Sturm sequences for six atoms in a Kerr cavity with six excitations

A boson a and a spin 3 have H = Ua†²a² + δa†a + g(a†S⁻ + aS⁺), with a†a + Sᶻ = 3. Enclose the two lowest levels E₀ and E₁ for
  (a) U = −1, δ = 4, g = 2
  (b) U = 2, δ = 4, g = 3
  (c) U = 1, δ = −6, g = 1
  (d) U = 1, δ = 4, g = 2

Bounds are rounded outwards (lower ones down, upper ones up), and square roots are rounded up. Percentages come from the rounded numbers as printed, and are rounded up.

(a) In the states with k photons, for k = 0 to 6, H is tridiagonal, and the squared element from k to k + 1 is cₖ = g²(k + 1)(6 − k)(k + 1). The diagonal is d = (0, 4, 6, 6, 4, 0, −6), and c = (24, 80, 144, 192, 200, 144). With √c ≤ (4.9, 9, 12, 13.9, 14.2, 12), Gershgorin gives E₀ ≥ −26.2. Gaussian elimination writes H − E as a sum of squares, weighted by the pivots q₀ = d₀ − E and qₖ₊₁ = dₖ₊₁ − E − cₖ/qₖ. By Sylvester's law of inertia, as many are negative as there are levels below E. They are exact fractions, shown rounded:
E | pivots (rounded) | levels below E
−21.5 | 21.50, 24.38, 24.22, 21.55, 16.59, 9.45, 0.26 | 0
−21.4 | 21.40, 24.28, 24.10, 21.43, 16.44, 9.23, −0.19 | 1
−11.9 | 11.90, 13.88, 12.14, 6.04, −15.91, 24.47, 0.02 | 1
−11.8 | 11.80, 13.77, 11.99, 5.79, −17.37, 23.32, −0.38 | 2
So −21.5 < E₀ < −21.4 and −11.9 < E₁ < −11.8. E₁ − E₀ is 9.6 to within 1.1%.

(b) The diagonal is d = (0, 4, 12, 24, 40, 60, 84), and c = (54, 180, 324, 432, 450, 324). With √c ≤ (7.4, 13.5, 18, 20.8, 21.3, 18), Gershgorin gives E₀ ≥ −19.5.
E | pivots (rounded) | levels below E
−13.3 | 13.30, 13.24, 11.70, 9.62, 8.39, 19.65, 80.81 | 0
−13.2 | 13.20, 13.11, 11.47, 8.95, 4.93, −18.03, 115.17 | 1
−2.2 | 2.20, −18.35, 24.01, 12.71, 8.20, 7.33, 42.02 | 1
−2.1 | 2.10, −19.61, 23.28, 12.18, 6.63, −5.73, 142.62 | 2
So −13.3 < E₀ < −13.2 and −2.2 < E₁ < −2.1. E₁ − E₀ is 11.1 to within 1.0%.

(c) The diagonal is d = (0, −6, −10, −12, −12, −10, −6), and c = (6, 20, 36, 48, 50, 36). With √c ≤ (2.5, 4.5, 6, 7, 7.1, 6), Gershgorin gives E₀ ≥ −26.1.
E | pivots (rounded) | levels below E
−22.9 | 22.90, 16.64, 11.70, 7.82, 4.76, 2.40, 1.93 | 0
−22.8 | 22.80, 16.54, 11.59, 7.69, 4.56, 1.84, −2.78 | 1
−16.4 | 16.40, 10.03, 4.41, −3.77, 17.13, 3.48, 0.06 | 1
−16.3 | 16.30, 9.93, 4.29, −4.10, 16.01, 3.18, −1.03 | 2
So −22.9 < E₀ < −22.8 and −16.4 < E₁ < −16.3. E₁ − E₀ is 6.5 to within 1.6%.

(d) The diagonal is d = (0, 4, 10, 18, 28, 40, 54), and c = (24, 80, 144, 192, 200, 144). With √c ≤ (4.9, 9, 12, 13.9, 14.2, 12), Gershgorin gives E₀ ≥ −11.
E | pivots (rounded) | levels below E
−7.4 | 7.40, 8.16, 7.59, 6.43, 5.55, 11.39, 48.76 | 0
−7.3 | 7.30, 8.01, 7.32, 5.62, 1.11, −133.09, 62.38 | 1
−0.8 | 0.80, −25.20, 13.97, 8.50, 6.20, 8.54, 37.94 | 1
−0.7 | 0.70, −29.59, 13.40, 7.96, 4.57, −3.06, 101.72 | 2
So −7.4 < E₀ < −7.3 and −0.8 < E₁ < −0.7. E₁ − E₀ is 6.6 to within 1.6%.